The lowest S level of four bosons on a centre of charge 10: Temple's bound with correlated Gaussians

Four identical spinless bosons of unit mass and charge −1 move around a fixed charge Z = 10. In the continuum and in atomic units, H = Σᵢ(pᵢ²/2 − 10/rᵢ) + Σᵢ<ⱼ 1/rᵢⱼ. The sector S has L = 0 and even parity, with multiplets at E₁ ≤ E₂ ≤ …. Enclose E₁.

Bounds and ranges are rounded outwards (lower ends down, upper ends up), with c and η rounded up, and ρ − U and ρ − E₁ down. The tables' gaps and shares come from the printed numbers.

Without repulsion S begins with 1s⁴ at −200; 1s³2s at −162.5. With hydrogenic orbitals of charge ζ, the repulsion in 1s⁴ S is, in Slater integrals, 6F⁰(1s,1s) = (15/4)ζ ≤ 3.7500ζ. So E₁ ≤ (2)(ζ² − 20ζ) + 3.7500ζ, or −164.257 at ζ = 9.06. Temple's inequality needs a proved ρ ≤ E₂ above the trial energy U, and −162.5 already qualifies. Bazley's inequality 1/r₁₂ ≥ P(P r₁₂ P)⁻¹P gives solvable Hamiltonians below H, where P projects on pairs from a set of hydrogenic and compact Slater-type orbitals. All omitted orbitals of each l are lowered to the first of them (marked ≥) and feel no repulsion, so the lowest state that uses one is infinitely degenerate, and caps every bound.
orbitals | states | cap (core + omitted orbitals) | E₁ ≥ | E₂ ≥
no repulsion | – | – | −200 | −162.5
1s–2s | 5 | S + ≥3s at −141.47 | −171.87 | −143.29
1s–2s + 5 compact | 104 | S + ≥3s at −138.23 | −165.99 | −139.74
1s–3s + 14 compact | 2140 | S + ≥4s at −135.49 | −165.34 | −138.99
1s–4s, 2p + 25 compact | 19984 | S + ≥5s at −134.27 | −165.16 | −138.81
We take ρ = −138.81.

Let ψ be a normalized sum of Gaussians exp(−Σ aᵢⱼ rᵢ·rⱼ), projected on S. Put U = ⟨H⟩, R = (H − U)ψ and σ = ‖R‖. No spectrum lies between E₁ and ρ, so ⟨(H − E₁)(H − ρ)⟩ ≥ 0, which is Temple's E₁ ≥ U − σ²/(ρ − U). Gaussians lack cusps, so it can pay to discount R at high momenta. Inserting a weight 1/(H + c) > 0 replaces σ² by (ρ + c)⟨R,(H + c)⁻¹R⟩. Split H into kinetic and potential energy, T + V. In this sector H ≥ −165.16, so a dilation gives 0.71T + V ≥ −165.16/0.71. Hence H + c ≥ 0.29(T + 40) for c = 245 ≥ 0.29 × 40 + 165.16/0.71. As (ρ + c)/0.29 ≤ 367, the weighted bound is E₁ ≥ U − 367η/(ρ − U), for any η ≥ ⟨R,(T + 40)⁻¹R⟩. In ball arithmetic, with gaps relative to a binding energy of about 32.7:
Gaussians | U | ρ − U | σ² | Temple | η | weighted | its gap | seconds
1 | −154.42 | 15.6 | 10200 | −809 | 9.14 | −370 | 659% | 0.08
8 | −164.66 | 25.8 | 2610 | −266 | 0.102 | −166.12 | 4.5% | 1
30 | −164.7709 | 25.9 | 475 | −183.2 | 0.00296 | −164.8129 | 0.13% | 4.6
80 | −164.77370 | 25.9 | 147 | −170.45 | 1.47×10⁻⁴ | −164.77579 | 0.0064% | 19
200 | −164.7738371 | 25.9 | 34.3 | −166.10 | 8.10×10⁻⁶ | −164.773952 | 0.00035% | 99
450 | −164.7738417 | 25.9 | 13.1 | −165.280 | 3.16×10⁻⁶ | −164.7738865 | 0.00014% | 440

To get η, use 1/(T + 40) ≤ 2.61 Σ t·exp(−tT) over t = 0.01, 0.001, …. For three of the bases, here is ⟨R,exp(−tT)R⟩ with its rounded share of the sum. At all smaller t it's replaced by σ².
t | eight Gaussians | 80 Gaussians | 450 Gaussians
0.01 | 0.481 (12%) | 3.35×10⁻⁴ (6.0%) | 8.30×10⁻⁶ (6.9%)
0.001 | 14.8 (38%) | 0.0158 (28%) | 5.15×10⁻⁴ (43%)
10⁻⁴ | 103 (26%) | 0.187 (33%) | 0.00387 (32%)
10⁻⁵ | 708 (18%) | 1.07 (19%) | 0.0151 (12%)
10⁻⁶ | 1780 (4.6%) | 4.38 (7.8%) | 0.0426 (3.5%)
10⁻⁷ | – | 16.0 (2.8%) | 0.122 (1.0%)
10⁻⁸ | – | – | 0.346 (0.29%)
the rest | 2610 (0.74%) | 147 (2.9%) | 13.1 (1.2%)

The last bound loses 367 × 3.16×10⁻⁶/25.9 = 4.48×10⁻⁵, where Temple's loses 13.1/25.9 = 0.506. Down the ladder the residual's effective kinetic energy σ²/η runs 1100, 26000, 160000, 1.0×10⁶, 4.2×10⁶, 4.1×10⁶, against ⟨T⟩ ≈ 165. The earlier U lie 1.1, 1.1, 0.99, 0.96 and 0.57 times their η above the last U, whereas the bound has to allow for an error of 14.2η. The weighted bound first beats the comparison's −165.16 at 30 Gaussians. Choosing the share of T and c afresh, the last gap would be 0.0011% with ρ = −162.5, 0.00016% with ρ = −143.29, 0.00014% with ρ = −139.74, 0.00014% with ρ = −138.99 and 0.00014% if ρ reached −138.57, a separate upper bound on E₂.

Thus −164.7738865 ≤ E₁ ≤ −164.7738417, with the lower bound from the weighted column at 450 Gaussians. The S continuum starts at the lowest S level of three bosons, which a separate calculation puts in [−132.053261, −132.053241]. So E₁ is bound by 32.720580 to 32.720646. By Eckart, at most (U − E₁)/(ρ − E₁) ≤ 4.48×10⁻⁵/25.9 ≤ 1.8×10⁻⁶ of ψ's weight is in other levels. Uncertified, ψ has ⟨rᵢ⟩ = 0.1693, ⟨rᵢⱼ⟩ = 0.2499, ⟨1/rᵢ⟩ = 9.0626 and ⟨1/rᵢⱼ⟩ = 5.493, so ⟨V⟩ = −40 × 9.0626 + 6 × 5.493 ≈ −329.5.

The same method at other charges:
Z | ρ without repulsion | ρ with Bazley's | Gaussians | U | η | weighted
4 | −26 | −17.54 | 450 | −19.2743896 | 1.01×10⁻⁶ | −19.2744114
6 | −58.5 | −44.96 | 450 | −51.7726252 | 1.69×10⁻⁶ | −51.7726506
18 | −526.5 | −482.51 | 450 | −582.7754325 | 9.49×10⁻⁶ | −582.775549